Casimir inequalities for the spin-1 Heisenberg chain of linked isosceles triangles

Each cell n ∈ ℤ has spins aₙ, bₙ and cₙ of length 1 (ħ = 1), and

H = Σₙ [−2 (aₙ·bₙ + bₙ·cₙ) + 2 aₙ·cₙ + cₙ·aₙ₊₁].

Bound the ground-state energy per cell, e, in exact rationals by adding angular momenta.

Bounds and percentage ranges are rounded outwards (lower ends down, upper ends up), but a fraction's decimal after ≈ is rounded to the nearest. The gap and percentages come from the printed bounds.

Averaged over n, let x = ⟨aₙ·bₙ + bₙ·cₙ⟩/2, y = ⟨aₙ·cₙ⟩ and z = ⟨cₙ·aₙ₊₁⟩, so that e = −4x + 2y + z. A block here is two groups of spins, with one coupling inside each and one between them. The pairs in a group of total length A add up to [A(A + 1) − Σs(s + 1)]/2, and groups of lengths A ≥ B have a scalar product in [−B(A + 1), AB]. A block's lowest level, averaged over its images under the lattice's symmetries, is a linear inequality on the means, and a linear program combines these.

Single bonds give x ≤ 1, y ≥ −2 and z ≥ −2, so e ≥ −4 − 4 − 2 = −10.

Blocks of three spins:
- With a₁ + c₁ of length 0, 1 or 2, −b₁·(a₁ + c₁) + a₁·c₁ is at least 0 − 2 = −2, −1 − 1 = −2 or −2 + 1 = −1, so −2x + y ≥ −2 (the last optimum had −4).
Then e = 2(−2x + y) + z ≥ −4 − 2 = −6. An optimal point is x = 1/2, y = −1, z = −2. Such blocks of four, five or six gain nothing in x, y and z alone.

Bring in the uncoupled p = ⟨bₙ·aₙ₊₁ + cₙ·bₙ₊₁⟩/2 and q = ⟨aₙ·aₙ₊₁ + cₙ·cₙ₊₁⟩/2, which must cancel in the end:
- With a₁ + c₁ of length 0, 1 or 2, −2 b₁·(a₁ + c₁) + a₁·c₁ is at least 0 − 2 = −2, −2 − 1 = −3 or −4 + 1 = −3, so −4x + y ≥ −3.
- With c₁ + a₂ of length 0, 1 or 2, −b₁·(c₁ + a₂) + c₁·a₂ is at least 0 − 2 = −2, −1 − 1 = −2 or −2 + 1 = −1, so −x + z − p ≥ −2.
- With b₁ + a₂ of length 0, 1 or 2, −2 a₁·(b₁ + a₂) + b₁·a₂ is at least 0 − 2 = −2, −2 − 1 = −3 or −4 + 1 = −3, so −2x + p − 2q ≥ −3.
- With c₁ + a₂ of length 0, 1 or 2, (a₁ + c₂)·(c₁ + a₂) + 3 c₁·a₂ is at least 0 − 6 = −6, −3 − 3 = −6 or −6 + 3 = −3, so 2y + 3z + 2q ≥ −6.
Then e = (1/8)(−4x + y) + (11/8)(−2x + y) + (1/4)(−x + z − p) + (1/4)(−2x + p − 2q) + (1/4)(2y + 3z + 2q) ≥ −3/8 − 11/4 − 1/2 − 3/4 − 3/2 = −47/8 = −5.875. An optimal point is x = 1/2, y = −1, z = −15/8, p = −3/8, q = 13/16.

All two-group blocks of up to six among seven consecutive spins (ordered a₁, b₁, c₁, a₂, …), with 12 unknowns, give e ≥ −88/15 ≈ −5.8667 from 6 inequalities, a separate certificate that is not printed. The uncoupled p and q were picked with hindsight, by trying subsets of the means in this program's certificate.

From above, take products of blocks in which two groups at full length are coupled to their least total spin. The projection theorem gives the moments, and a bond between blocks has their product. Periods of 1, 2 and 3 cells were searched.
- Single spins, repeated every cell: point a₁, b₁ up and c₁ down. Then x = (1 − 1)/2 = 0, y = −1 and z = −1, so e ≤ −3.
- Pairs, repeated every cell: couple a₁ with c₁ to a singlet, so that ⟨a₁·c₁⟩ = −2; point b₁ up. Then x = 0, y = −2 and z = 0, so e ≤ −4.
- Up to five spins, repeated every three cells: couple a₁ + a₂ (spin 2) with c₁ to total spin 1, pointing up, so that, for example, ⟨a₁·c₁⟩ = −3/2, ⟨aᶻ₁⟩ = 3/4 and ⟨cᶻ₁⟩ = −1/2; couple b₂ + c₂ + c₃ (spin 3) with a₃ to total spin 2, pointing down, so that, for example, ⟨b₂·a₃⟩ = −4/3, ⟨bᶻ₂⟩ = −8/9 and ⟨aᶻ₃⟩ = 2/3; point b₁ up and b₃ down. Then x = (3/4 − 2×2/3 − 1/2 + 1 + 8/9)/6 = 29/216, y = (−3/2 − 2/3 − 4/3)/3 = −7/6 and z = (−3/2 − 4/3 − 2/3)/3 = −7/6, so e ≤ −109/27 ≈ −4.0370.

Numerically, locally translation-invariant density matrices on 7 spins certify e ≥ −5.128 (0.4 s for the best cluster tried), and a matrix-product state of bond dimension 32 certifies e ≤ −5.036 (1 s). The gap between the rational bounds −88/15 (from all two-group blocks) and −109/27 is 1.83, about 36% of |e| ≈ 5.036. By the numerical bounds, the rational lower bound's own error is 40 to 46% of that gap.

The matrix-product state has x = 0.345, y = −1.219, z = −1.219, p = −0.494 and q = 0.498 (uncertified). Its excess over −47/8 is the sum of each inequality's slack times its multiplier:

inequality | slack | multiplier | product
−4x + y ≥ −3 | 0.401 | 1/8 | 0.050
−2x + y ≥ −2 | 0.091 | 11/8 | 0.125
−x + z − p ≥ −2 | 0.930 | 1/4 | 0.233
−2x + p − 2q ≥ −3 | 0.820 | 1/4 | 0.205
2y + 3z + 2q ≥ −6 | 0.901 | 1/4 | 0.225

These products, from the rounded means, add up to 0.838.